Temple and Schur bounds for Ni₄ as a square with coupled diagonals

All 4 sites are Ni²⁺ (s = 1). H = Σ J Sᵢ·Sⱼ over 6 bonds (model values, cm⁻¹):
J = −8 on 1–3
J = −7 on 2–4
J = 5 on 1–4
J = 4 on 1–2, 2–3
J = 3 on 3–4
Bound E(S), the lowest energy of total spin S, and find the ground state's spin.

Bounds are rounded outwards (lower ones down, upper ones up), and the squared elements w and the terms of Schur's sum are rounded up. Errors and differences come from the printed numbers.

With S(…) summing spins, H is H₀ = −8 S₁·S₃ − 7 S₂·S₄ + 4 S(1,3)·S(2,4) plus V = S₁·S₄ − S₃·S₄. If S(1,3) and S(2,4) have spins a and b, H₀ has Kambe's levels ε = −6 a(a+1) − 5.5 b(b+1) + 2 S(S+1) + 30. Piece by piece,
  S₁·S₄ ≥ −1×(1 + 1) = −2
  −S₃·S₄ ≥ −1×1 = −1
So V ≥ −2 − 1 = −3.

By Weyl, a sector's nth level is at least its nth ε − 3; ρ is this bound for n = 2. Its first Kambe state has ⟨H⟩ = η ≥ E, where each bond of V adds J × projection factors × the dot product of the groups it joins. V's squared elements w to other states follow from 6j symbols, and only nonzero ones are listed. Temple gives E ≥ η − Σw/(ρ − η) if η < ρ. The Schur complement gives E ≥ L if L < ρ and Σ w/(ε − 3 − L) ≤ η − L.

S = 0, 3 multiplets: (a, b) = (2, 2) at ε = −39, (1, 1) at 7, (0, 0) at 30.
  η = −39 + 1×(1/2)×(1/2)×(−6) − 1×(1/2)×(1/2)×(−6) = −39, and ρ = 4.
  To (1, 1) at 7: w = (1 + 1)²×5/12 < 1.667
  Temple: E ≥ −39 − 1.667/43 ≥ −39.0388.
  Schur: L = −39.0388 works, as 1.667/43.0388 ≤ 0.03874 ≤ 0.0388.

S = 1, 6 multiplets: (a, b) = (2, 2) at ε = −35, (2, 1) at −13, (1, 2) at −11, (1, 1) at 11, …
  η = −35 + 1×(1/2)×(1/2)×(−5) − 1×(1/2)×(1/2)×(−5) = −35, and ρ = −16.
  To (1, 2) at −11: w = (1 + 1)²×3/16 = 0.75
  To (1, 1) at 11: w = (1 + 1)²×5/16 = 1.25
  Temple: E ≥ −35 − 2/19 ≥ −35.1053.
  Schur: L = −35.0647 works, as 0.75/21.0647 + 1.25/43.0647 ≤ 0.03561 + 0.02903 = 0.06464 ≤ 0.0647.

Diagonalization certifies −39.036265 ≤ E(0) ≤ −39.036264. Errors from that upper end, relative to η − E ≈ −39 + 39.036264 = 0.036264, with Schur and Ritz keeping the lowest Kambe states exactly:
  Weyl: ≥ −42 (8173%)
  Temple: ≥ −39.0388 (7.0%)
  1 state: ≥ −39.0388 (7.0%), ≤ −39 (100%)
  2 states: ≥ −39.036267 (<0.01%), ≤ −39.036203 (0.17%)

For other spins Weyl gives E(2) ≥ −30 from (2, 2), E(3) ≥ −18 from (2, 2), E(4) ≥ −2 from (2, 2). So S = 0 is lowest, by between −35.0647 + 39.036264 = 3.971564 and −35 + 39.036265 = 4.036265 cm⁻¹.